A moment bootstrap for the t–J model on a chain with triangles, pentagons and five sites per cell at n = 9/10

Spin-½ electrons move on an infinite one-dimensional lattice with sites A, B, C, D and E in each cell, and the operators c are projected so that no site is doubly occupied. Each cell's bonds, with the far end's cell offset in brackets, are of four types:
  α: A–C, A–D, C–E, D–E
  β: A–E
  γ: B–D, B–C(1)
  δ: C–C(1), D–D(1)
Coordination numbers are 3 for A and E, 2 for B, and 5 for C and D.

  H = Σ_bonds [−t T_ij + J(S_i·S_j − (1/4) n_i n_j)],

with T_ij = Σ_σ (c†_iσ c_jσ + h.c.), n_i = n_i↑ + n_i↓ and S_i the spin at i. Here t = 1 and J = 0.2. There are n = 9/10 electrons per site, or 9/2 per cell, and e is the ground-state energy per site. Which families of operators raise the lower bound on e most?

Bounds on e are rounded outwards (lower ones down, upper ones up). Gaps and percentages come from the rounded bounds.

For any operators O_a, the matrix ⟨O_a† O_b⟩ is positive semidefinite. The expectation values (moments) of a ground state averaged over the symmetries of H obey this. So the least energy of all symmetric moments that do, and that have the given density, is a lower bound, which a sum of squares certifies. Sites are named by position, so B1 is site B of cell 1. The equations of motion
  [c↑(A0), H] = −[c↑(C0) + c↑(D0) + c↑(E0)] − 0.05 [n(C0) + n(D0) + n(E0)] c↑(A0) + 0.1([S(C0) + S(D0) + S(E0)]·σ c(A0))↑ + 0.5 n(A0) [c↑(C0) + c↑(D0) + c↑(E0)] − (S(A0)·σ [c(C0) + c(D0) + c(E0)])↑,
  [c↑(B0), H] = −[c↑(D0) + c↑(C1)] − 0.05 [n(D0) + n(C1)] c↑(B0) + 0.1([S(D0) + S(C1)]·σ c(B0))↑ + 0.5 n(B0) [c↑(D0) + c↑(C1)] − (S(B0)·σ [c(D0) + c(C1)])↑,
  [c↑(C1), H] = −[c↑(B0) + c↑(C0) + c↑(A1) + c↑(E1) + c↑(C2)] − 0.05 [n(B0) + n(C0) + n(A1) + n(E1) + n(C2)] c↑(C1) + 0.1([S(B0) + S(C0) + S(A1) + S(E1) + S(C2)]·σ c(C1))↑ + 0.5 n(C1) [c↑(B0) + c↑(C0) + c↑(A1) + c↑(E1) + c↑(C2)] − (S(C1)·σ [c(B0) + c(C0) + c(A1) + c(E1) + c(C2)])↑
suggest which O to try, with σ the Pauli matrices.

Positive density matrices on single bonds, kept throughout, give e ≥ −0.6673. At that optimum the amplitudes g = ⟨c†_i↑ c_j↑⟩ around site C have Σg² = 2 × 0.054² + 0.042² + 2 × 0.072² ≈ 0.018, within Pauli's limit ⟨n↑⟩(1 − ⟨n↑⟩) = 0.428 × 0.572 ≈ 0.245. Operators are taken from windows: those of radius 0 to 4, counted in bonds, around the sites C0 C1 hold 2, 10, 21, 31 and 41 sites. Taking as O every c_i and c†_i in the largest window gives −0.6672. That optimum has Σg² = 2 × 0.054² + 0.042² + 2 × 0.072² ≈ 0.018. The site is empty, spin up or spin down with probabilities 0.143, 0.4285 and 0.4285, and Cauchy–Schwarz limits Σg² to 0.143 × 0.4285 ≈ 0.061.

Upper bounds come from trial states. Uncorrelated sites, filled at random, have energy about −0.0729. A Fermi sea with one fixed spin direction on each site in a quadrupled cell (a net spin of 0.16 per site, densities that differ by up to 0.30 on equivalent sites) gives e ≤ −0.3176. Matrix-product states of bond dimension 16, 40 and 100 give e ≤ −0.4380, −0.4514 and −0.4543. A gap is the distance from a lower bound to −0.4543, relative to the energy −0.0729 + 0.4543 = 0.3814 gained over the uncorrelated sites.

Each round now tries every remaining family and keeps the best. One-site operators fill the window of radius 2, and the others that of radius 1, which has 11 bonds. Here a pair i, j is a bond; a triple i, j, k is any three connected sites; l is two bonds from i; ñ_i = n_i − 2/3. Adjoints and all spin components are included. The 5-site ρ is the density matrix of the sites A0 B0 C0 E0 C1. A ground state also has ⟨[H, O]⟩ = 0, which is tried for number-conserving O of low degree whose equation needs no new moments. Trials above a size limit were skipped. Each entry is the rise of the rounded lower bound, in percent of the distance 0.2129 from −0.6672 to the upper bound, and 0 stands for anything under 0.05.
family | new moments at first | round 1 | round 2 | round 3 | round 4 | round 5
{n_i, S_i, c†_i c_j} | 316 | 50.4 | 0.5 | 0.3 | 0.1 | 0.1
c_i c_j | 49 | 0 | 0.8 | 0.2 | 0 | 0
ñ_i c_j | 330 | 0.7 | 1.3 | 0.8 | kept | kept
S_i c_j | 403 | 70.8 | kept | kept | kept | kept
S_i S_j | 67 | 38.1 | 0.1 | 0 | 0 | 0
c_i c_j c_k | 589 | 0 | 0.2 | 0 | not tried | not tried
c_i c_l | 180 | 0 | 0 | 0 | 0.1 | 0.1
5-site ρ | 323 | 46.3 | 2.4 | kept | kept | kept
⟨[H, O]⟩ = 0 | 0 | no equations | no equations | no equations | 0.4 | kept
Once S_i c_j is in, the gain from c_i c_j grows from 0% to 0.8%. Most of what {n_i, S_i, c†_i c_j} offered in round 1 is also supplied by S_i c_j. Most of what 5-site ρ offered in round 1 is also supplied by S_i c_j.

In the ladder each row adds to those above it. The last columns are some uncertified means at one optimum. Sums and limits use their unrounded values.
added | moments | largest matrix | seconds for this solve alone | lower bound | gap | T_ij on α | S_i·S_j on α | T_ij on β | S_i·S_j on γ | S_i·S_j on δ | Σg² | its Cauchy–Schwarz limit
bonds only | 15 | 2 | <0.1 | −0.6673 | 56% | 0.217 | −0.581 | 0.162 | −0.605 | −0.533 | 0.018 | 0.062
c_i | 100 | 41 | <0.1 | −0.6672 | 56% | 0.218 | −0.581 | 0.165 | −0.606 | −0.535 | 0.018 | 0.061
S_i c_j | 503 | 63 | 0.3 | −0.5164 | 16% | 0.196 | −0.161 | 0.124 | −0.354 | −0.184 | 0.016 | 0.063
5-site ρ | 785 | 63 | 0.9 | −0.5113 | 15% | 0.195 | −0.108 | 0.122 | −0.380 | −0.158 | 0.017 | 0.063
ñ_i c_j | 1201 | 85 | 2 | −0.5096 | 14% | 0.194 | −0.103 | 0.125 | −0.356 | −0.161 | 0.017 | 0.063
⟨[H, O]⟩ = 0 | 1201 | 85 | 2 | −0.5088 | 14% | 0.191 | −0.101 | 0.112 | −0.353 | −0.160 | 0.017 | 0.065
{n_i, S_i, c†_i c_j} | 1445 | 85 | 3 | −0.5086 | 14% | 0.190 | −0.098 | 0.116 | −0.356 | −0.161 | 0.017 | 0.065
all the others at once | 2190 | 85 | 8 | −0.5070 | 14% | 0.188 | −0.092 | 0.122 | −0.350 | −0.156 | 0.017 | 0.065
A spin with five neighbours has Σ_j S_i·S_j ≥ −1.75. In the row 'c_i', site C holds a spin with probability 0.857, which allows −1.500, yet the sum is −2.838. The later rows respect this to 0.01 at that site.

From the bound −0.5086 after round 5, leaving out S_i c_j costs 0.0268; c_i costs 0.0245; 5-site ρ costs 0.0043; ñ_i c_j costs 0.0020; ⟨[H, O]⟩ = 0 costs 0.0007; {n_i, S_i, c†_i c_j} costs 0.0002.

The gap 0.0527 of the best bound splits among the terms of H by the difference of their uncertified means:
term | coefficient per site | mean in the bound | in the best trial state | part of the gap
T_ij on α bonds | −0.8 | 0.1877 | 0.1726 | 0.0121
S_i·S_j on α bonds | 0.16 | −0.0919 | −0.0370 | 0.0088
T_ij on β bonds | −0.2 | 0.1216 | 0.1612 | −0.0079
S_i·S_j on β bonds | 0.04 | −0.5058 | −0.6280 | −0.0049
T_ij on γ bonds | −0.4 | 0.1739 | 0.1489 | 0.0100
S_i·S_j on γ bonds | 0.08 | −0.3499 | −0.2782 | 0.0057
T_ij on δ bonds | −0.4 | 0.2950 | 0.2268 | 0.0273
S_i·S_j on δ bonds | 0.08 | −0.1565 | −0.1300 | 0.0021
Four smaller terms, not listed, make up −0.0006. These approximate parts add up to 0.0526.

Result: −0.5070 ≤ e ≤ −0.4543, a gap of 14%. The best mean-field energy found, −0.3176, is too high by 0.1367 to 0.1894.